The ground-state spin of Ni₁₄ as a triakis octahedron

All 14 sites are Ni²⁺ (s = 1). H = Σ J Sᵢ·Sⱼ over 36 bonds (model values, cm⁻¹):
J = 10 on the path 1–2–…–13, 1–4, 1–12, 2–4, 2–6, 2–7, 2–8, 2–12, 2–14, 3–6, 4–6, 4–10, 4–12, 4–13, 5–10, 6–8, 6–9, 6–10, 8–10, 8–11, 8–12, 8–14, 10–12, 10–13, 12–14
Without diagonalizing, which total spin from 0 to 14 has the least energy E(S)? M is the total Sᶻ.

Bounds are rounded outwards (lower ones down, upper ones up). Differences and the percentage come from the printed bounds.

Lieb–Mattis fails on the loop 1–2–4–1, with its 3 antiferromagnetic bonds. A best collinear state turns 2, 4, 8, 10 down and frustrates 12 bonds, for an energy −360 + 2×120 = −120 and |M| = 6. Others tie with it at |M| = 0, 2 and 4. A matrix-product state certifies E(2) ≤ −202.41. Any sector with a lower bound above that is out.

Split H − 60M into solvable pieces and their symmetry images, whose minima add up to a lower bound. S(A) sums the spins on the sites A, and a ⊗ b → c gives the sizes of two spins and of their sum. M′ is a piece's own M:
  (10/9) S₂·S(1,3,7) − (10/3)M′ is least at 1 ⊗ 3 → 2: (10/9)×(−4) − (10/3)×2 = −100/9 [24 images]
  (5/3) S₂·S(1,3,7,14) − (20/3)M′ is least at 1 ⊗ 4 → 3: (5/3)×(−5) − (20/3)×3 = −85/3 [6 images]
  (5/2) S(1,2,4,12)² − 10M′ is least at spin 1: (5/2)×2 − 10×1 = −5 [8 images]
Bonds in several pieces get their full J: 5 + 5/3 + 3×10/9 = 10 on 1–2; 2×5 = 10 on 2–4 (and bonds equivalent by symmetry). The pieces' fields total 10 + 3×20/3 + 9×10/3 = 60 on 1, 3, 5, 7, 9, 11, 13, 14; 4×10 + 20/3 + 4×10/3 = 60 on 2, 4, 6, 8, 10, 12. Subtract the squares' s(s+1) terms, 160. The sum is −24×100/9 − 6×85/3 − 8×5 − 160 = −1910/3, so at M = S, E(S) ≥ −1910/3 + 60S. That reaches −202.41 at S ≈ 7.24, and excludes S ≥ 8.

A moment bound minimizes ⟨H⟩ requiring only ⟨O†O⟩ ≥ 0 for spin polynomials O of a given degree (at degree 3, scalars and vectors on connected sites), and that S² acts as S(S+1) in the moments used. Optimality adds two facts about a sector's lowest state: ⟨[H, Sᵢ·Sⱼ×Sₖ]⟩ = 0, and ⟨[O, [H, O]]⟩ ≥ 0 for O = Σ c Sᵢ·Sⱼ. Certified bounds on E(S) (costs are for S = 2), with a dash where one wasn't run:
S | multiplets | degree 1 (7 moments, <0.1 s) ≥ | degree 2 (145, 0.1 s) ≥ | + optimality (145, 0.3 s) ≥ | + degree 3 (1351, 7 s) ≥ | trial ≤
0 | 30,537 | −277.13 | −204.59 | −202.64 | −197.52 | –
1 | 83,097 | −277.92 | −207.95 | −206.35 | −201.26 | −191.77
2 | 113,841 | −279.18 | −211.97 | −210.92 | −205.74 | −202.41
3 | 118,482 | −280.01 | −213.03 | −211.75 | −205.94 | −199.93
4 | 102,102 | −280.01 | −207.06 | −205.71 | −200.25 | −197.54
5 | 75,075 | −280.01 | −193.56 | – | – | –
6 | 47,619 | −276.61 | −171.86 | – | – | –
7 | 26,091 | −263.33 | −141.24 | – | – | –
The spins not listed are already excluded.

Degree 1 removes none; degree 2 removes S = 5, 6 and 7; optimality removes none; degree 3 removes S = 0, 1 and 4. E(2) is enclosed to 3.33 cm⁻¹ (1.6% of 202.41). The bounds don't decide between S = 2 and 3. The trial energy for S = 3 is 2.48 cm⁻¹ above that for 2, and E(3) is enclosed to 6.01.

Uncertified mean ⟨Sᶻᵢ⟩ at M = S = 2 in the last relaxation (trial state in brackets): 0.53 (0.56) on {1,3,5,7,9,11,13,14}, −0.37 (−0.41) on {2,4,6,8,10,12}. Over all sites they add up to M, apart from rounding.